Raising a lower bound a few operators at a time: 8 electrons in 7 orbitals of aminoacetonitrile with its C2–C3 bond stretched to 2.75 Å

Aminoacetonitrile (C₂H₄N₂, SMILES NCC#N, with its heavy atoms numbered from the left), with its C2–C3 bond stretched from 1.45 to 2.75 Å. Its heavy atoms lie in the xy plane. Bond lengths in Å: N1–C2 1.46; C3–N4 1.14. We keep 8 electrons in 7 localized RHF/6-31G orbitals, and freeze the other 22. Filled in the mean field: 1 = σ(C2–C3), 2 = sp(N4), 3 = π(C3–N4), 4 = πz(C3–N4). Empty: 5 = π*(C3–N4), 6 = πz*(C3–N4), 7 = σ*(N1–C2–C3).

Let a_p and b_p remove an up and a down electron from orbital p, and E_pq = a_p†a_q + b_p†b_q. Then H = Σ h_pq E_pq + ½ Σ (pq|rs) (E_pq E_rs − δ_qr E_ps) is defined by these rounded integrals, with h_pq = h_qp and (pq|rs) = (qp|rs) = (rs|pq). Any others are set to zero. That can drop small repulsion integrals. With that and the rounding, this H is only a model of the active space. Energies are in millihartree.
h11 = −2839, h22 = −3615, h33 = −3456, h44 = −3457, h55 = −3146, h66 = −3145, h77 = −1606, h12 = 89, h13 = −1, h15 = 3, h17 = 488, h27 = 129, h35 = 240, h37 = −6, h46 = 240, h57 = −3
(11|11) = 533, (11|22) = 241, (11|33) = 357, (11|44) = 357, (11|55) = 411, (11|66) = 412, (11|77) = 331, (22|22) = 754, (22|33) = 486, (22|44) = 486, (22|55) = 487, (22|66) = 487, (22|77) = 156, (33|33) = 517, (33|44) = 476, (33|55) = 521, (33|66) = 483, (33|77) = 202, (44|44) = 518, (44|55) = 483, (44|66) = 521, (44|77) = 202, (55|55) = 554, (55|66) = 510, (55|77) = 223, (66|66) = 554, (66|77) = 223, (77|77) = 510
(13|13) = 26, (14|14) = 26, (15|15) = 48, (16|16) = 48, (17|17) = 82, (23|23) = 45, (24|24) = 45, (25|25) = 53, (26|26) = 53, (27|27) = 6, (34|34) = 21, (35|35) = 156, (36|36) = 15, (37|37) = 4, (45|45) = 15, (46|46) = 156, (47|47) = 4, (56|56) = 22, (57|57) = 8, (67|67) = 8
(11|12) = −3, (11|17) = −98, (11|27) = 4, (11|35) = 108, (11|46) = 108, (22|12) = −11, (22|17) = −44, (22|27) = −47, (22|35) = −172, (22|46) = −172, (33|12) = −13, (33|17) = −80, (33|27) = −21, (33|35) = −46, (33|46) = −40, (44|12) = −13, (44|17) = −80, (44|27) = −21, (44|35) = −40, (44|46) = −46, (55|12) = −14, (55|17) = −98, (55|27) = −21, (55|35) = −17, (55|46) = −17, (66|12) = −14, (66|17) = −98, (66|27) = −21, (66|35) = −16, (66|46) = −16, (77|12) = 9, (77|13) = −2, (77|15) = −2, (77|17) = 68, (77|27) = 24, (77|35) = 44, (77|46) = 44
(12|17) = 6, (13|15) = 34, (13|23) = −3, (13|25) = −5, (13|37) = −10, (13|57) = −14, (14|16) = 34, (14|24) = −3, (14|26) = −5, (14|47) = −10, (14|67) = −14, (15|23) = 3, (15|25) = −14, (15|37) = −13, (15|57) = −19, (16|24) = 3, (16|26) = −14, (16|47) = −13, (16|67) = −19, (17|27) = 9, (17|35) = −33, (17|46) = −33, (23|25) = −46, (23|57) = 2, (24|26) = −46, (24|67) = 2, (25|37) = 3, (25|57) = 2, (26|47) = 3, (26|67) = 2, (27|35) = 15, (27|46) = 15, (34|36) = −3, (34|45) = −3, (34|56) = 19, (35|46) = 125, (36|45) = 15, (37|57) = 5, (47|67) = 5

E₀ is the lowest energy of this finite-basis H for 8 electrons with total spin 0. ⟨H⟩ is linear in the moments γ_pq = ⟨E_pq⟩ and Γ(pq|rs) = ⟨E_pq E_rs⟩ − δ_qr γ_ps, the spin-free one- and two-electron reduced density matrices (RDMs). As H is real, we can take the state to be real, with γ_pq = γ_qp and Γ(pq|rs) = Γ(rs|pq) = Γ(qp|sr). Minimizing ⟨H⟩ over all values of the moments that meet a chosen set of necessary conditions is a semidefinite program, and gives a lower bound (the variational 2-RDM method, or bootstrap).

Our operators are the excitations E_pq, the triplet excitations M_pq = √6 b_p†a_q, the singlet pairs S_pq = b_q a_p + b_p a_q, the triplet pairs T_pq = √6 a_q a_p, the hole pairs S† and T†, and c_p = √2 a_p and c†. The square roots only clear fractions. Averaging a state over all directions of its spin leaves γ and Γ unchanged, so we always do so, for trial states too. Then γ and Γ determine the averages of our operators' products. Normal ordering gives
⟨E_pq†E_rs⟩ = δ_pr γ_qs + Γ(qp|rs)
⟨M_pq†M_rs⟩ = 3δ_pr γ_qs − Γ(qp|rs) − 2Γ(qs|rp)
⟨S_pq†S_rs⟩ = Γ(pr|qs) + Γ(ps|qr)
⟨T_pq†T_rs⟩ = Γ(pr|qs) − Γ(ps|qr)
⟨c_p†c_q⟩ = γ_pq
For holes, add 2δ_pq w_rs + 2δ_rs w_pq − δ_ps w_rq − δ_rq w_ps to each Γ(pq|rs), where w = δ − γ.

The N-representability conditions that we impose are:
- Sum rules, two for the number of electrons and one for the total spin: Σ γ_pp = 8, Σ_r Γ(pq|rr) = 7γ_pq and Σ_r Γ(pr|rq) = −2γ_pq.
- Box bounds: 0 ≤ γ_pp ≤ 2, 0 ≤ Γ(pp|qq) ≤ 4, and any other γ is within ±1 and Γ within ±2.
- ⟨A†A⟩ ≥ 0 for each single operator A above.
- The square O†O has ⟨O†O⟩ ≥ 0 for every real combination O of the operators in a chosen basis, so that their moment matrix ⟨A†B⟩ is positive semidefinite. It has a block for each type of operator, and the constant 1 counts as type E. Complete blocks give the P (S, T), Q (S†, T†) and G (E, M) conditions.

This H is small enough to diagonalize, so we do that first. To make a trial state, we take the main kets of the exact lowest state, and optimize and round their amplitudes. This trial state, which we don't normalize, gives an upper bound. In its kets, pq creates the singlet pair a_p†b_q† + a_q†b_p†, and pp creates a_p†b_p†.
ψ = 100|11 22 33 44⟩ − 14|11 22 44 55⟩ − 13|11 22 33 66⟩ − 10|22 33 44 77⟩ − 6|11 22 35 46⟩ + 5|17 22 33 44⟩ + 4|11 22 55 66⟩ − 4|13 22 44 57⟩ + 3|11 22 34 56⟩ − 3|11 33 44 55⟩ − 3|11 33 44 66⟩ − 3|14 22 33 67⟩ − 3|22 33 44 55⟩ − 3|22 33 44 66⟩ + 2|11 27 33 44⟩ + 2|12 33 44 77⟩ + 2|22 44 55 77⟩ − |11 27 33 46⟩ − |11 27 35 44⟩ + |13 22 57 66⟩ + |14 22 55 67⟩ − |17 22 44 55⟩ + |22 33 66 77⟩ + |22 35 46 77⟩
Its energy is U ≈ −15225.318, and its correlation energy, counted from its first ket, is 99. The orbitals hold 1.96, 1.99, 1.93, 1.94, 0.07, 0.07 and 0.04 electrons. By the gap we mean U minus the lower bound, and by a gain or loss a rise or fall of the lower bound. We also solve with complete blocks beforehand, and use that bound and E₀ to judge our progress and decide when to stop.

We start from 73 operators, and add 9 by a quick search that, after each solve, takes the candidate with the highest estimated gain per operator. That gives this basis:
Block E: 1, E17, E22, E27, E33, E34, E35, E36, E43, E44, E45, E46, E53, E54, E55, E56, E63, E64, E65, E66, E77
Block M: M17, M22, M33, M34, M35, M36, M43, M44, M45, M46, M53, M54, M55, M56, M63, M64, M65, M66
Block S: S33, S34, S35, S36, S44, S45, S46, S55, S56, S66
Block S†: S11†, S17†, S22†, S33†, S34†, S35†, S36†, S44†, S45†, S46†, S55†, S56†, S66†
Block T: T34, T35, T36, T45, T46, T56
Block T†: T34†, T35†, T36†, T45†, T46†, T56†
Block c: c3, c4, c5, c6
Block c†: c3†, c4†, c5†, c6†
The bound is then −16562.

At each step we look for single operators or small groups that would rule out the current minimizer, and shortlist them, mainly by cheap estimates that use ψ. We try each candidate by solving again, and keep the one that raises the bound most per operator. Those that we show or work through are picked afterwards: the winner, and a sample that favours large gains and violations. Choices are made before rounding, and ties or very near ties are broken arbitrarily. Gains, losses and computed bounds follow from the rounded gaps, so a very small gain or loss shows as zero. Moments, matrix entries, weights and other diagnostics are each rounded from unrounded values, so they can disagree in the last digits, or show as zero when small. Numbers are computed in floating point unless they are called proved. Proved bounds are rounded outwards, and the windows between them come from the printed numbers, as do percentages. By the minimizer we mean the optimal moments, taken near their analytic centre if they aren't unique.

The dual solution is a certificate: it writes ⟨H⟩ as the bound plus nonnegative terms, such as weighted squares. A term's slack is its value in ψ, so the slacks add up to the gap and show where the bound, or ψ, falls short. In a tight certificate, an operator's square can therefore have a large weight only if the operator nearly annihilates ψ. A certificate's split into squares isn't unique, so squares that we quote in different places can come from different splits.

Step 1. The gap is 1337. We try 30 candidates, and show 10.
Slack in each block or other part of the certificate, leaving out any that rounds to zero: box bounds 1243, single operators 11, E 48, M 16, S† 19.
(a) The minimizer has Γ(14|61) = −2 (−0.01 in ψ; coefficient 68 in ⟨H⟩, counting every term with this moment), γ11 = 1.69, γ66 = 0.11, Γ(11|11) = 1.69, Γ(11|46) = −0.22, Γ(44|66) = 0.04 and Γ(46|64) = 0.01. For O = M11 − M46,
⟨O†O⟩ = [3γ11 − 3Γ(11|11)] + [3γ66 − 2Γ(44|66) − Γ(46|64)] + 2[Γ(11|46) + 2Γ(14|61)] = 0.00 + 0.24 − 8.44 = −8.20, against 0.14 in ψ.
Adding M11 would constrain Γ(13|51) and Γ(14|61), whose box-bound terms have slack 80 + 80 = 160. It gains 247.
(b) The minimizer has Γ(47|67) = −2 (0.00 in ψ; coefficient 10 in ⟨H⟩) and Γ(47|47) = −2 (0.00 in ψ; coefficient 4 in ⟨H⟩). For A = S77†, B = S44† and C = S46†,
⟨A†A⟩ = 4 − 4γ77 + 2Γ(77|77) = 1.64
⟨A†B⟩ = 2Γ(47|47) = −4, ⟨B†B⟩ = 4 − 4γ44 + 2Γ(44|44) = 0.09
⟨A†C⟩ = 2Γ(47|67) = −4, ⟨B†C⟩ = −2γ46 + 2Γ(44|46) = −0.02, ⟨C†C⟩ = 2 − γ44 − γ66 + Γ(44|66) + Γ(46|64) = 0.10
So O = A + 0.8B + 0.8C has ⟨O†O⟩ = −11, against 4.0 in ψ.
Adding S77† would constrain Γ(17|17), Γ(37|57), Γ(47|67), Γ(57|57) and 4 more, whose box-bound terms have slack 148 + 20 + 20 + 16 + 44 = 248. It gains 243.
Gains from other candidates: E12, E21 and E71 → 410; E15 → 13; E71 → 199; M21 → 176; M77 → 247; S12 → 126; T12 → 43; T12† → 47.
We keep M11, which flips the spin in σ(C2–C3).

Step 2. The gap is 1090. We try 30 candidates, and show 9.
(a) The minimizer has Γ(37|57) = −2 (0.00 in ψ; coefficient 10 in ⟨H⟩) and Γ(47|67) = −2 (0.00 in ψ; coefficient 10 in ⟨H⟩). For A = S77†, B = S35† and C = S46†,
⟨A†A⟩ = 4 − 4γ77 + 2Γ(77|77) = 2.08
⟨A†B⟩ = 2Γ(37|57) = −4, ⟨B†B⟩ = 2 − γ33 − γ55 + Γ(33|55) + Γ(35|53) = 0.08
⟨A†C⟩ = 2Γ(47|67) = −4, ⟨B†C⟩ = Γ(34|56) + Γ(36|54) = −0.02, ⟨C†C⟩ = 2 − γ44 − γ66 + Γ(44|66) + Γ(46|64) = 0.08
So O = A + 0.8B + 0.8C has ⟨O†O⟩ = −11, against 4.0 in ψ.
Adding S77† would constrain Γ(17|17), Γ(37|57), Γ(47|67), Γ(57|57) and 4 more, whose box-bound terms have slack 148 + 20 + 20 + 16 + 44 = 248. It gains 238.
(b) The minimizer has Γ(16|62) = 2 (0.00 in ψ; coefficient −28 in ⟨H⟩) and Γ(15|52) = 2 (0.00 in ψ; coefficient −28 in ⟨H⟩). For A = M12, B = M55 and C = M66,
⟨A†A⟩ = 3γ22 − 2Γ(11|22) − Γ(12|21) = 0.80
⟨A†B⟩ = −Γ(12|55) − 2Γ(15|52) = −6, ⟨B†B⟩ = 3γ55 − 3Γ(55|55) = 0.09
⟨A†C⟩ = −Γ(12|66) − 2Γ(16|62) = −6, ⟨B†C⟩ = −Γ(55|66) − 2Γ(56|65) = −0.02, ⟨C†C⟩ = 3γ66 − 3Γ(66|66) = 0.08
So O = A + 0.7B + 0.7C has ⟨O†O⟩ = −16, against 0.2 in ψ.
Adding M12 would constrain Γ(11|12), Γ(16|62), Γ(15|52), Γ(12|22) and 9 more, whose box-bound terms have slack 54 + 44 + 44 + 22 + 88 = 252. It gains 153.
Gains from other candidates: E12, E21 and E71 → 404; E51 → 8; E71 → 193; M21 → 188; M57, M71 and M75 → 191; S27† → 107; T17† → 8.
We keep S77†, which puts a singlet pair into σ*(N1–C2–C3). The new certificate has S77† in the square of S11† − 0.44 S17† + 0.33 S77† + 0.12 S35† + …, with weight 62, and its cross terms with S77† supply all of the coefficient 82 of Γ(17|17) in ⟨H⟩.

In tables, O combines the new operators, and perhaps some already in the basis, so that its square has a negative average at the minimizer.

Step 3. The gap is 852. We try 30 candidates, and show 7.
The off-diagonal moments that lower the minimizer's energy most, relative to ψ, are γ17 = −0.08 (0.08 in ψ; coefficient 976 in ⟨H⟩), γ12 = −0.86 (0.00 in ψ; coefficient 178 in ⟨H⟩), Γ(15|25) = 2 (0.00 in ψ; coefficient −28 in ⟨H⟩) and Γ(16|26) = 2 (0.00 in ψ; coefficient −28 in ⟨H⟩).
The minimizer has Γ(16|62) = 2 (0.00 in ψ; coefficient −28 in ⟨H⟩) and Γ(15|52) = 2 (0.00 in ψ; coefficient −28 in ⟨H⟩). For A = M12, B = M55 and C = M66,
⟨A†A⟩ = 3γ22 − 2Γ(11|22) − Γ(12|21) = 0.92
⟨A†B⟩ = −Γ(12|55) − 2Γ(15|52) = −6, ⟨B†B⟩ = 3γ55 − 3Γ(55|55) = 0.11
⟨A†C⟩ = −Γ(12|66) − 2Γ(16|62) = −6, ⟨B†C⟩ = −Γ(55|66) − 2Γ(56|65) = −0.01, ⟨C†C⟩ = 3γ66 − 3Γ(66|66) = 0.10
So O = A + 0.7B + 0.7C has ⟨O†O⟩ = −16, against 0.2 in ψ.
Adding M12 would constrain Γ(11|12), Γ(16|62), Γ(15|52), Γ(12|22) and 9 more, whose box-bound terms have slack 54 + 44 + 44 + 22 + 88 = 252. It gains 160.
Other candidates:
add | O | ⟨O†O⟩ | in ψ | gain
E21 | E21 − 0.7 E66 + 0.7 E77 | −5.4 | 0.07 | 168
M21 | M21 − 0.7 M11 + 0.7 M55 | −16 | 0.1 | 196
M72 | M17 − M72 + 0.8 M35 | −14 | 5.7 | 99
S12 | S12 − 0.8 S55 − 0.8 S66 | −11 | 2.1 | 126
S12† | S12† − S44† | −7.9 | 0.07 | 223
T12† | T12† − T46† | −8.0 | 0.01 | 48
We keep S12†, which puts a singlet pair into σ(C2–C3) and sp(N4). Since S12† puts an electron into the nearly full sp(N4), it nearly annihilates ψ, and its square averages to only 0.0015 there. The new certificate has S12† in the square of S12† + 0.13 S11† − 0.13 S55† − 0.13 S66† + …, with weight 55, and its cross terms with S12† supply all of the coefficient −28 of Γ(15|25) in ⟨H⟩.

Step 4. The gap is 629. We try 29 candidates, and show 6.
Slack by part: box bounds 536, single operators 1, E 36, M 19, S† 37.
Terms with most slack, taking at most one from each block: 46(2 + Γ(12|77)) has 92; 22(2 − Γ(16|62)) has 44.
Off the diagonal, the energy is lowered most by γ17 = −0.12 (0.08 in ψ; coefficient 976 in ⟨H⟩), γ12 = −1 (0.00 in ψ; coefficient 178 in ⟨H⟩) and Γ(16|62) = 2 (0.00 in ψ; coefficient −28 in ⟨H⟩).
The minimizer has Γ(16|62) = 2 (0.00 in ψ; coefficient −28 in ⟨H⟩) and Γ(15|52) = 2 (0.00 in ψ; coefficient −28 in ⟨H⟩). For A = M12, B = M55 and C = M66,
⟨A†A⟩ = 3γ22 − 2Γ(11|22) − Γ(12|21) = 0.88
⟨A†B⟩ = −Γ(12|55) − 2Γ(15|52) = −4.58, ⟨B†B⟩ = 3γ55 − 3Γ(55|55) = 0.08
⟨A†C⟩ = −Γ(12|66) − 2Γ(16|62) = −4.58, ⟨B†C⟩ = −Γ(55|66) − 2Γ(56|65) = −0.03, ⟨C†C⟩ = 3γ66 − 3Γ(66|66) = 0.08
So O = A + 0.8B + 0.8C has ⟨O†O⟩ = −14, against 0.2 in ψ.
Adding M12 would constrain Γ(16|62), Γ(15|52), γ12, Γ(13|52) and 5 more, whose box-bound terms have slack 44 + 44 + 34 + 20 + 52 = 194. It gains 188.
Other candidates:
add | O | ⟨O†O⟩ | in ψ | gain
M21 | M17 − M21 | −11 | 0.1 | 211
M27 | M27 − 0.7 M17 − 0.7 M46 | −11 | <0.1 | 149
S27† | S27† + 0.7 S35† + 0.7 S46† | −11 | <0.1 | 113
S57† | S17† − 0.8 S57† | −5.1 | 1.2 | 1
T12† | T12† − T46† | −7.9 | 0.01 | 63
We keep M21, which moves an electron from σ(C2–C3) to sp(N4) and flips its spin. Since M21 puts an electron into the nearly full sp(N4), it nearly annihilates ψ, and its square averages to only 0.014 there. The new certificate has M21 in the square of M21 + 0.94 M55 + 0.94 M66 + 0.71 M33 + …, with weight 24.

Step 5. The gap is 418. We try 30 candidates, and show 14.
Terms with most slack: the square of S11† − 0.75 S17† + 0.63 S77† + 0.24 S22† + … with weight 33 has 42; 16(2 + Γ(15|23)) has 32.
(a) The minimizer has Γ(23|57) = −2 (0.00 in ψ; coefficient 4 in ⟨H⟩) and Γ(24|67) = −2 (0.00 in ψ; coefficient 4 in ⟨H⟩). For A = M27, B = M35 and C = M46,
⟨A†A⟩ = 3γ77 − 2Γ(22|77) − Γ(27|72) = 0.15
⟨A†B⟩ = −2Γ(23|57) − Γ(27|53) = 3.83, ⟨B†B⟩ = 3γ55 − 2Γ(33|55) − Γ(35|53) = 0.32
⟨A†C⟩ = −2Γ(24|67) − Γ(27|64) = 3.83, ⟨B†C⟩ = −2Γ(34|65) − Γ(35|64) = 0.12, ⟨C†C⟩ = 3γ66 − 2Γ(44|66) − Γ(46|64) = 0.31
So O = A − 0.7B − 0.7C has ⟨O†O⟩ = −10, against 0.2 in ψ.
Adding M27 would constrain Γ(25|37), Γ(26|47), Γ(23|37), Γ(24|47) and 2 more, whose box-bound terms have slack 12 + 12 + 8 + 8 + 16 = 56. It gains 95.
(b) The minimizer has Γ(16|24) = −2 (0.00 in ψ; coefficient 6 in ⟨H⟩) and Γ(14|26) = 1.99 (0.00 in ψ; coefficient −10 in ⟨H⟩). For A = T12† and B = T46†,
⟨A†A⟩ = 6 − 3γ11 − 3γ22 + Γ(11|22) − Γ(12|21) = 0
⟨A†B⟩ = Γ(14|26) − Γ(16|24) = 3.99, ⟨B†B⟩ = 6 − 3γ44 − 3γ66 + Γ(44|66) − Γ(46|64) = 0.03
So O = A − B has ⟨O†O⟩ = −8.0, against 0.01 in ψ.
Adding T12† would constrain Γ(15|23) and Γ(16|24), whose box-bound terms have slack 32 + 32 = 64. It gains 64.
Gains from other candidates: E12 → 88; E13 → 7; E15 → 14; E21 → 91; E72 → 23; M42, M62 and M76 → 26; M57 → 2; M72 → 53; S27† → 80; T12 → 55; T17† → 8; c7 → 5.
We keep M27, which moves an electron from σ*(N1–C2–C3) to sp(N4) and flips its spin.

Step 6. The gap is 323. We try 30 candidates, and show 10.
Slack by part: box bounds 238, E 31, M 21, S† 33.
(a) The minimizer has Γ(12|46) = 2 (0.00 in ψ; coefficient 0 in ⟨H⟩), γ11 = 1.72, γ66 = 0.10, Γ(12|21) = −1.62 and Γ(46|64) = −0.02. For O = E21 − E46,
⟨O†O⟩ = [γ11 + Γ(12|21)] + [γ66 + Γ(46|64)] − 2Γ(12|46) = 0.10 + 0.08 − 4.00 = −3.82, against 0.09 in ψ.
Adding E21 would constrain Γ(12|55), Γ(12|66), Γ(12|53), Γ(12|64) and 4 more, whose box-bound terms have slack 17 + 17 + 10 + 10 + 15 = 69. It gains 65.
(b) The minimizer has Γ(12|64) = −2 (0.00 in ψ; coefficient 0 in ⟨H⟩) and γ22 = 1.90. For O = E12 + E46,
⟨O†O⟩ = [γ22 + Γ(12|21)] + [γ66 + Γ(46|64)] + 2Γ(12|64) = 0.28 + 0.08 − 4.00 = −3.64, against 0.12 in ψ.
Adding E12 would constrain Γ(12|55), Γ(12|66), Γ(12|53), Γ(12|64) and 4 more, whose box-bound terms have slack 17 + 17 + 10 + 10 + 15 = 69. It gains 65.
(c) The minimizer has Γ(17|17) = −0.56 (−0.20 in ψ; coefficient 82 in ⟨H⟩) and Γ(11|77) = 0.29 (0.02 in ψ). For A = M17, B = M46, C = M71 and D = M64,
⟨A†A⟩ = 3γ77 − 2Γ(11|77) − Γ(17|71) = 0.48
⟨A†B⟩ = −2Γ(14|67) − Γ(17|64) = −0.18, ⟨B†B⟩ = 3γ66 − 2Γ(44|66) − Γ(46|64) = 0.19
⟨A†C⟩ = −3Γ(17|17) = 1.68, ⟨B†C⟩ = −2Γ(16|47) − Γ(17|46) = −1.02, ⟨C†C⟩ = 3γ11 − 2Γ(11|77) − Γ(17|71) = 4.62
⟨A†D⟩ = −2Γ(16|47) − Γ(17|46) = −1.02, ⟨B†D⟩ = −3Γ(46|46) = 0.77, ⟨C†D⟩ = −2Γ(14|67) − Γ(17|64) = −0.18, ⟨D†D⟩ = 3γ44 − 2Γ(44|66) − Γ(46|64) = 5.63
So O = A − 0.8B − 0.5C + 0.3D has ⟨O†O⟩ = −0.87, against 1.0 in ψ.
Adding M71 gains 18.
Gains from other candidates: E31 → 9; E37 → 6; E71 → 21; S27 → 47; S27† → 51; T12 → 55; T12† → 63.
We keep E21, which moves an electron from σ(C2–C3) to sp(N4). The new certificate has E21 in the square of E21 + 0.8 E27 − 0.7 E17 − 0.5 E77 + …, with weight 8.9.

Step 7. The gap is 257.6. We try 29 candidates, and show 8.
Terms with most slack: 13(2 + Γ(15|23)) has 26; 13(2 + Γ(16|24)) has 26; the square of S11† − 0.67 S17† + 0.58 S22† − 0.29 S12† + … with weight 62 has 22.
(a) The minimizer has Γ(23|75) = −2 (0.00 in ψ; coefficient 4 in ⟨H⟩) and Γ(24|76) = −2 (0.00 in ψ; coefficient 4 in ⟨H⟩). For A = S27, B = S35 and C = S46,
⟨A†A⟩ = Γ(22|77) + Γ(27|72) = 0.40
⟨A†B⟩ = Γ(23|75) + Γ(25|73) = −4, ⟨B†B⟩ = Γ(33|55) + Γ(35|53) = 0.05
⟨A†C⟩ = Γ(24|76) + Γ(26|74) = −4, ⟨B†C⟩ = Γ(34|56) + Γ(36|54) = −0.03, ⟨C†C⟩ = Γ(44|66) + Γ(46|64) = 0.05
So O = A + 0.7B + 0.7C has ⟨O†O⟩ = −11, against 0.1 in ψ.
Adding S27 would constrain Γ(25|73), Γ(26|74), Γ(23|75), Γ(24|76) and 2 more, whose box-bound terms have slack 12 + 12 + 8 + 8 + 16 = 56. It gains 47.0.
(b) The minimizer has Γ(13|25) = 2 (0.00 in ψ; coefficient −10 in ⟨H⟩), Γ(15|23) = −2 (0.00 in ψ; coefficient 6 in ⟨H⟩), Γ(11|22) = 3.25, Γ(12|21) = −1.59, Γ(33|55) = 0.07 and Γ(35|53) = −0.02. For O = T35 − 0.6 T12,
⟨O†O⟩ = [Γ(33|55) − Γ(35|53)] + 0.36[Γ(11|22) − Γ(12|21)] − 1.2[Γ(13|25) − Γ(15|23)] = 0.09 + 1.74 − 4.80 = −2.97, against 2.1 in ψ.
Adding T12 would constrain Γ(15|23), Γ(16|24), Γ(14|26) and Γ(13|25), whose box-bound terms have slack 26 + 26 + 6 + 6 = 64. It gains 55.0.
(c) The minimizer has Γ(23|75) = −2 (0.00 in ψ; coefficient 4 in ⟨H⟩) and Γ(25|73) = −2 (0.00 in ψ; coefficient 6 in ⟨H⟩). For A = S27† and B = S35†,
⟨A†A⟩ = 2 − γ22 − γ77 + Γ(22|77) + Γ(27|72) = 0.15
⟨A†B⟩ = Γ(23|75) + Γ(25|73) = −4, ⟨B†B⟩ = 2 − γ33 − γ55 + Γ(33|55) + Γ(35|53) = 0.03
So O = A + B has ⟨O†O⟩ = −7.8, against 0.05 in ψ.
Adding S27† would constrain Γ(25|73), Γ(26|74), Γ(23|75), Γ(24|76) and 2 more, whose box-bound terms have slack 12 + 12 + 8 + 8 + 16 = 56. It gains 51.3.
Gains from other candidates: M26, M47 and M67 → 19.7; M57 → 2.7; M71 → 18.9; S77 → 1.5; T12† → 63.5.
We keep T12†, which puts a triplet pair into σ(C2–C3) and sp(N4).

Step 8. The gap is 194.1. We try 29 candidates, and show 9.
Slack by part: box bounds 106, E 33, M 21, S† 34.
(a) The minimizer has Γ(26|74) = −2 (0.00 in ψ; coefficient 6 in ⟨H⟩), Γ(24|76) = −2 (0.00 in ψ; coefficient 4 in ⟨H⟩), γ44 = 1.91, γ77 = 0.38, Γ(22|44) = 3.59, Γ(24|42) = −1.80, Γ(66|77) = 0.13 and Γ(67|76) = 0.02. For O = M24 − M67,
⟨O†O⟩ = [3γ44 − 2Γ(22|44) − Γ(24|42)] + [3γ77 − 2Γ(66|77) − Γ(67|76)] + 2[Γ(24|76) + 2Γ(26|74)] = 0.35 + 0.86 − 12.00 = −10.79, against 0.1 in ψ.
Adding M24 and M67 would constrain γ37, Γ(26|74), Γ(24|76) and γ57, whose box-bound terms have slack 12 + 12 + 8 + 6 = 38. They gain 16.4, though neither helps alone.
(b) The minimizer has Γ(23|75) = −2 (0.00 in ψ; coefficient 4 in ⟨H⟩) and Γ(25|73) = −2 (0.00 in ψ; coefficient 6 in ⟨H⟩). For A = S27† and B = S35†,
⟨A†A⟩ = 2 − γ22 − γ77 + Γ(22|77) + Γ(27|72) = 0.15
⟨A†B⟩ = Γ(23|75) + Γ(25|73) = −4, ⟨B†B⟩ = 2 − γ33 − γ55 + Γ(33|55) + Γ(35|53) = 0.04
So O = A + B has ⟨O†O⟩ = −7.8, against 0.05 in ψ.
Adding S27† would constrain Γ(25|73), Γ(26|74), Γ(23|75), Γ(24|76) and 2 more, whose box-bound terms have slack 12 + 12 + 8 + 8 + 16 = 56. It gains 50.7.
Gains from other candidates: E37 → 6.6; E51 → 8.1; E71 → 22.1; M57 → 2.7; S15 → 0.0; S27 → 46.9; T17† → 7.9.
We keep S27†, which puts a singlet pair into sp(N4) and σ*(N1–C2–C3). The new certificate has S27† in the square of S11† − 0.87 S22† − 0.65 S17† + 0.43 S27† + 0.08 S55† + …, with weight 30, and its cross terms with S27† supply all of the coefficient 4 of Γ(25|75) in ⟨H⟩.

Step 9. The gap is 143.4. We try 28 candidates, and show 6.
Terms with most slack: the square of E17 + 0.83 E77 − 0.64 E66 + 1.16 + … with weight 74 has 23; the square of S11† − 0.68 S17† + 0.56 S22† − 0.25 S12† + … with weight 66 has 21; the square of M17 + 0.66 M55 + 0.66 M66 + 0.46 M44 + … with weight 36 has 15.
add | O | ⟨O†O⟩ | in ψ | gain
E71 | E35 + E46 − 0.9 E17 − 0.6 E71 + 0.4 E53 + 0.4 E64 | −0.70 | 0.45 | 22.9
M71 | M17 − 0.9 M46 − 0.5 M71 + 0.3 M64 | −0.93 | 1.0 | 17.4
S77 | S66 − S77 | −2.2 | 0.10 | 2.0
T17 | T17 − T46 | −7.5 | 0.03 | 7.7
T17† | T17† − T46† | −7.7 | 0.03 | 7.9
T27† | T27† − T46† | −7.8 | 0.02 | 7.9
We keep E71, which moves an electron from σ(C2–C3) to σ*(N1–C2–C3). The new certificate has E71 in the square of E46 + E35 − 0.19 E71 + 1.73 + …, with weight 88, and its cross terms with E71 supply −33 of the coefficient −66 of Γ(17|35) in ⟨H⟩.

Step 10. The gap is 120.5. We try 31 candidates, and show 14.
Slack by part: box bounds 58, E 23, M 17, S† 23.
(a) The minimizer has Γ(15|77) = 2 (0.00 in ψ; coefficient −4 in ⟨H⟩), γ55 = 0.11, γ77 = 0.23, Γ(15|51) = −0.09 and Γ(77|77) = 0. For O = E15 − 0.9 E77,
⟨O†O⟩ = [γ55 + Γ(15|51)] + 0.81[γ77 + Γ(77|77)] − 1.8Γ(15|77) = 0.02 + 0.19 − 3.60 = −3.39, against 0.05 in ψ.
Adding E15 would constrain Γ(15|77), γ15 and γ57, whose box-bound terms have slack 8 + 6 + 6 = 20. It gains 12.6.
(b) The minimizer has Γ(15|73) = −2 (0.00 in ψ; coefficient −26 in ⟨H⟩) and Γ(13|75) = 2 (0.00 in ψ; coefficient −28 in ⟨H⟩). For A = T17† and B = T35†,
⟨A†A⟩ = 6 − 3γ11 − 3γ77 + Γ(11|77) − Γ(17|71) = 0.08
⟨A†B⟩ = Γ(13|75) − Γ(15|73) = 4, ⟨B†B⟩ = 6 − 3γ33 − 3γ55 + Γ(33|55) − Γ(35|53) = 0.03
So O = A − B has ⟨O†O⟩ = −7.9, against 0.03 in ψ.
Adding T17† would constrain Γ(16|74), Γ(15|73), Γ(14|76) and Γ(13|75), whose box-bound terms have slack 3 + 3 + 1 + 1 = 8. It gains 7.9.
Gains from other candidates: E13 → 8.7; E14 and E67 → 3.6; E41, E42 and E76 → 7.7; M57 → 3.2; M57, M71 and M75 → 30.5; M71 → 10.5; M71 and M75 → 18.3; M72 → 5.3; T17 → 7.7; T27† → 8.2; c7 → 9.8; c7† → 7.6.
We keep E15, which moves an electron from π*(C3–N4) to σ(C2–C3). The new certificate has E15 in the square of E15 − 0.23 E77 + 0.34, with weight 8.8, and its cross terms with E15 supply all of the coefficient −4 of Γ(15|77) in ⟨H⟩.

Step 11. The gap is 107.9. We try 30 candidates.
As a check, we then solve for each operator not yet in block E, with these gains: E11 → 0.0; E12 → 0.6; E13 → 9.0; E14 → 0.0; E16 → 0.0; E23 → 0.0; E24 → 0.0; E25 → 0.0; E26 → 0.0; E31 → 9.3; E32 → 0.0; E37 → 10.7; E41 → 0.0; E42 → 0.0; E47 → 0.0; E51 → 1.1; E52 → 0.0; E57 → 3.4; E61 → 0.0; E62 → 0.0; E67 → 0.0; E72 → 10.8; E73 → 1.3; E74 → 0.0; E75 → 4.5; E76 → 0.0.
The best of these is also the best of our candidates. We keep E72, which moves an electron from sp(N4) to σ*(N1–C2–C3).

Step 12. The gap is 97.1. We try 29 candidates, and show 11.
(a) The minimizer has Γ(15|73) = −2 (0.00 in ψ; coefficient −26 in ⟨H⟩) and Γ(13|75) = 2.00 (0.00 in ψ; coefficient −28 in ⟨H⟩). For A = T17† and B = T35†,
⟨A†A⟩ = 6 − 3γ11 − 3γ77 + Γ(11|77) − Γ(17|71) = 0.09
⟨A†B⟩ = Γ(13|75) − Γ(15|73) = 4.00, ⟨B†B⟩ = 6 − 3γ33 − 3γ55 + Γ(33|55) − Γ(35|53) = 0.00
So O = A − B has ⟨O†O⟩ = −7.9, against 0.03 in ψ.
Adding T17† would constrain Γ(16|74) and Γ(15|73), whose box-bound terms have slack 4 + 4 = 8. It gains 8.3.
(b) The minimizer has γ57 = 1 (0.00 in ψ; coefficient −6 in ⟨H⟩), γ55 = 0.10 and γ77 = 0.17. For O = c5 − c7,
⟨O†O⟩ = γ55 + γ77 − 2γ57 = 0.10 + 0.17 − 2.00 = −1.73, against 0.11 in ψ.
Adding c7 would constrain γ37 and γ57, whose box-bound terms have slack 12 + 6 = 18. It gains 10.8.
(c) The minimizer has Γ(23|75) = 2 (0.00 in ψ; coefficient 4 in ⟨H⟩) and Γ(25|73) = −1.98 (0.00 in ψ; coefficient 6 in ⟨H⟩). For A = T27† and B = T35†,
⟨A†A⟩ = 6 − 3γ22 − 3γ77 + Γ(22|77) − Γ(27|72) = 0.02
⟨A†B⟩ = Γ(23|75) − Γ(25|73) = 3.98, ⟨B†B⟩ = 6 − 3γ33 − 3γ55 + Γ(33|55) − Γ(35|53) = 0.00
So O = A − B has ⟨O†O⟩ = −7.9, against 0.02 in ψ.
Adding T27† would constrain Γ(23|75) and Γ(24|76), whose box-bound terms have slack 4 + 4 = 8. It gains 8.3.
Gains from other candidates: E13 → 9.3; E31 → 9.7; E57 → 4.5; E75 → 4.9; M12 → 2.9; M15 → 0.0; T17 → 7.9; c7† → 7.7.
We keep c7, which takes an electron from σ*(N1–C2–C3).

Step 13. The gap is 86.3. We try 31 candidates, and show 11.
Slack by part: box bounds 26, E 19, M 15, S† 21, c 5.
Terms with most slack: the square of S11† − 0.76 S17† + 0.67 S22† − 0.47 S12† + … with weight 53 has 18; the square of M17 + 0.41 M66 + 0.41 M55 + 0.33 M21 + … with weight 46 has 11.
(a) The minimizer has Γ(15|73) = −2 (0.00 in ψ; coefficient −26 in ⟨H⟩), Γ(13|75) = 2 (0.00 in ψ; coefficient −28 in ⟨H⟩), Γ(11|77) = 0.21, Γ(17|71) = −0.04, Γ(33|55) = 0.04 and Γ(35|53) = 0.00. For O = T17 − T35,
⟨O†O⟩ = [Γ(11|77) − Γ(17|71)] + [Γ(33|55) − Γ(35|53)] − 2[Γ(13|75) − Γ(15|73)] = 0.25 + 0.04 − 8.00 = −7.71, against 0.03 in ψ.
Adding T17 gains 7.8.
(b) The minimizer has Γ(13|77) = 2 (0.00 in ψ; coefficient −4 in ⟨H⟩), γ11 = 1.85, γ77 = 0.21, Γ(13|31) = −1.85 and Γ(77|77) = 0. For O = E31 − 0.9 E77,
⟨O†O⟩ = [γ11 + Γ(13|31)] + 0.81[γ77 + Γ(77|77)] − 1.8Γ(13|77) = 0.00 + 0.17 − 3.60 = −3.43, against 0.12 in ψ.
Adding E31 gains 9.6.
(c) The minimizer has Γ(15|73) = −2 (0.00 in ψ; coefficient −26 in ⟨H⟩) and Γ(13|75) = 2 (0.00 in ψ; coefficient −28 in ⟨H⟩). For A = T17† and B = T35†,
⟨A†A⟩ = 6 − 3γ11 − 3γ77 + Γ(11|77) − Γ(17|71) = 0.09
⟨A†B⟩ = Γ(13|75) − Γ(15|73) = 4, ⟨B†B⟩ = 6 − 3γ33 − 3γ55 + Γ(33|55) − Γ(35|53) = 0.02
So O = A − B has ⟨O†O⟩ = −7.9, against 0.03 in ψ.
Adding T17† gains 8.3.
Gains from other candidates: E13, E31 and E75 → 16.6; E41, E42 and E76 → 7.7; M12 → 3.0; S15 → 0.0; S77 → 0.8; T16 → 0.0; T27 → 7.7; T27† → 8.4.
We keep E31, which moves an electron from σ(C2–C3) to π(C3–N4). The new certificate has E31 in the square of E31 − 0.31 E77 − 0.26 E15 − 0.16, with weight 6.4, and its cross terms with E31 supply all of the coefficient −4 of Γ(13|77) in ⟨H⟩.

Step 14. The gap is 76.7. We try 31 candidates, and show 8.
(a) The minimizer has Γ(23|75) = 2 (0.00 in ψ; coefficient 4 in ⟨H⟩) and Γ(25|73) = −1.98 (0.00 in ψ; coefficient 6 in ⟨H⟩). For A = T27† and B = T35†,
⟨A†A⟩ = 6 − 3γ22 − 3γ77 + Γ(22|77) − Γ(27|72) = 0.02
⟨A†B⟩ = Γ(23|75) − Γ(25|73) = 3.98, ⟨B†B⟩ = 6 − 3γ33 − 3γ55 + Γ(33|55) − Γ(35|53) = 0.01
So O = A − B has ⟨O†O⟩ = −7.9, against 0.02 in ψ.
Adding T27† gains 8.4.
(b) The minimizer has Γ(57|57) = −0.53 (0.01 in ψ; coefficient 8 in ⟨H⟩), Γ(55|55) = 0.09 and Γ(77|77) = 0. For O = S77 + 0.9 S55,
⟨O†O⟩ = 2Γ(77|77) + 1.62Γ(55|55) + 3.6Γ(57|57) = 0.00 + 0.15 − 1.91 = −1.76, against 0.13 in ψ.
Adding S77 gains 0.8.
Gains from other candidates: E14, E24 and E67 → 7.7; E41, E42 and E76 → 7.8; M71 → 7.2; T17 → 7.8; T27 → 7.7; T17† → 8.3.
We keep T27†, which puts a triplet pair into sp(N4) and σ*(N1–C2–C3).

Step 15. The gap is 68.3. We try 29 candidates, and show 8.
Off the diagonal, the energy is lowered most by Γ(14|76) = 2 (0.00 in ψ; coefficient −28 in ⟨H⟩), Γ(13|75) = 1.99 (0.00 in ψ; coefficient −28 in ⟨H⟩), Γ(17|44) = 0.29 (0.17 in ψ; coefficient −160 in ⟨H⟩) and Γ(11|17) = 0.15 (0.09 in ψ; coefficient −196 in ⟨H⟩).
add | O | ⟨O†O⟩ | in ψ | gain
E13 | E13 − 0.9 E17 | −0.95 | 0.071 | 2.8
E41, E76 | E41 − E76 | −3.9 | 0.13 | 3.8
E75 | E31 − E75 | −3.9 | 0.14 | 3.9
M12 | M12 + 0.8 M17 + 0.8 M46 + 0.7 M35 | −0.64 | 0.22 | 2.7
M71 | M17 − 0.9 M46 + 0.3 M64 − 0.3 M71 + 0.1 M53 | −0.36 | 0.33 | 7.6
S17 | S66 − 0.9 S17 | −0.45 | 0.10 | 3.0
T17 | T17 − T35 | −7.7 | 0.03 | 7.8
T17† | T17† − T35† | −7.9 | 0.03 | 8.1
We keep T17†, which puts a triplet pair into σ(C2–C3) and σ*(N1–C2–C3).

Step 16. The gap is 60.2. We try 27 candidates, and show 10.
Terms with most slack: the square of S11† − 0.77 S17† + 0.66 S22† − 0.48 S12† + … with weight 52 has 18; the square of M17 + 0.36 M55 + 0.36 M66 + 0.33 M21 + … with weight 46 has 11.
add | O | ⟨O†O⟩ | in ψ | gain
E12 | E46 + 0.9 E12 | −0.17 | 0.11 | 2.4
M23 | M27 − 0.9 M23 | −1.3 | 0.02 | 0.0
M37 | M33 − M37 | −1.6 | 0.10 | 0.0
M57, M75 | M75 − 0.9 M57 | −2.5 | 0.30 | 0.6
M71 | M46 − 0.8 M17 − 0.8 M27 + 0.3 M71 − 0.2 M64 | −0.45 | 0.22 | 7.9
M72 | M17 + 0.7 M22 + 0.7 M35 + 0.7 M46 − 0.2 M72 | −0.094 | 0.32 | 2.6
S17 | S17 − 0.8 S66 − 0.7 S55 | −0.73 | 0.13 | 2.8
S77 | S77 + 0.9 S55 | −1.9 | 0.13 | 1.0
T57 | T35 + T57 | −2.2 | 0.03 | 0.0
T67 | T67 + 0.9 T36 | −1.8 | 0.13 | 0.0
We keep M71, which moves an electron from σ(C2–C3) to σ*(N1–C2–C3) and flips its spin. The new certificate has M71 in the square of M27 + 0.97 M17 − 0.94 M46 − 0.31 M71 + …, with weight 12, and its cross terms with M71 supply 22 of the coefficient 82 of Γ(17|17) in ⟨H⟩.

Steps 17 to 29, showing only what we keep:
step | gap | add | O | ⟨O†O⟩ | in ψ | gain
17 | 52.3 | S77 | S55 + S77 | −3.7 | 0.15 | 4.6
18 | 47.7 | M12 | M12 + 0.8 M46 + 0.7 M35 + 0.6 M17 | −0.65 | 0.24 | 2.8
19 | 44.9 | E13 | E13 − 0.9 E17 | −0.93 | 0.071 | 2.9
20 | 42.0 | S17 | S17 − S55 | −0.59 | 0.12 | 1.9
21 | 40.1 | S11 | S77 + 0.5 S55 + 0.5 S66 + 0.2 S11 | −0.16 | 0.064 | 2.3
22 | 37.8 | M72 | M17 + 0.6 M35 + 0.5 M46 − 0.14 M72 | −0.037 | 0.15 | 1.6
23 | 36.2 | E12 | E46 + 0.7 E12 + 0.1 E53 + 0.1 E64 | −0.085 | 0.033 | 1.1
24 | 35.1 | E37 | E37 − 0.8 E66 | −0.65 | 0.071 | 0.8
25 | 34.3 | E73 | E77 − 0.7 E55 − 0.6 E33 + 0.6 E44 − 0.3 E73 | −0.095 | 0.26 | 2.0
26 | 32.3 | E51 | E15 − 0.4 E37 + 0.2 E51 + 0.1 E33 − 0.1 E73 | −0.027 | 0.093 | 0.7
27 | 31.6 | E75 | E75 − 0.7 E77 | −0.14 | 0.11 | 0.5
28 | 31.1 | E57 | E57 + 0.8 E77 − 0.7 E55 − 0.7 E66 | −0.16 | 0.20 | 0.7
29 | 30.4 | E14, E76 | E76 − 0.9 E14 | −0.18 | 0.037 | 1.2

At step 24 we also tried adding many operators at once and pruning them, but got no better small group. With 30 operators added, the bound is −15254.54 and the gap is 29.22. We stop here to keep the program small.

Gains from completing one block: E → 7.05; M → 3.70; S → 2.43; S† → 5.15; T → 0.00; T† → 0.53.
Completing every block, which gives all of P, Q and G, would leave a gap of 19.23. Adding the T1 and T2 conditions as well, ⟨O†O + OO†⟩ ≥ 0 for every cubic O, would leave 5.92.

To see which of the first 18 choices still matter, we take each out of the final basis in turn:
operators | gain when added | loss if removed now
M11 | 247 | 121.1
S77† | 238 | 1.7
S12† | 223 | 151.0
M21 | 211 | 4.3
M27 | 95 | 10.0
E21 | 65 | 2.2
T12† | 63.5 | 63.9
S27† | 50.7 | 56.2
E71 | 22.9 | 15.6
E15 | 12.6 | 2.1
E72 | 10.8 | 6.1
c7 | 10.8 | 0.00
E31 | 9.6 | 0.36
T27† | 8.4 | 8.1
T17† | 8.1 | 4.3
M71 | 7.9 | 7.8
S77 | 4.6 | 6.2
M12 | 2.8 | 1.7

The sum-of-squares certificate for the conditions that we chose, rounded to rational numbers and verified in exact arithmetic, proves E₀ ≥ −15254.54. These are some of its main squares:
weight | operator | slack
221 | E46 − 0.83 E22 + 0.64 E35 + 3.57 + … | 3.9
130 | E35 − 0.53 E22 − 0.39 E33 + 2.3 + … | 1.1
112 | E66 + 0.95 E44 + 0.62 E55 − 3.65 + … | 1.6
68 | S11† − 0.38 S17† − 0.31 S12† + 0.3 S27† + … | 4.0
60 | E55 + 0.97 E33 − 0.27 E17 − 2.15 + … | 0.9
52 | M22 + 0.59 M46 + 0.58 M35 − 0.31 M21 + … | 1.6
The sum E44 + E66 counts the electrons in πz(C3–N4) and πz*(C3–N4) together, and that number fluctuates much less than its parts: its variance is 0.0066 in ψ, against 0.10 for E66 alone.
The sum E33 + E55 counts the electrons in π(C3–N4) and π*(C3–N4) together, and that number fluctuates much less than its parts: its variance is 0.0066 in ψ, against 0.11 for E55 alone.

With the trial state, we have proved −15254.54 ≤ E₀ ≤ −15225.31, a window of 29.23, or 30% of ψ's correlation energy. Our earlier diagonalization gave E₀ ≈ −15230.20, so the lower bound is off by 24.34 and the upper by 4.89.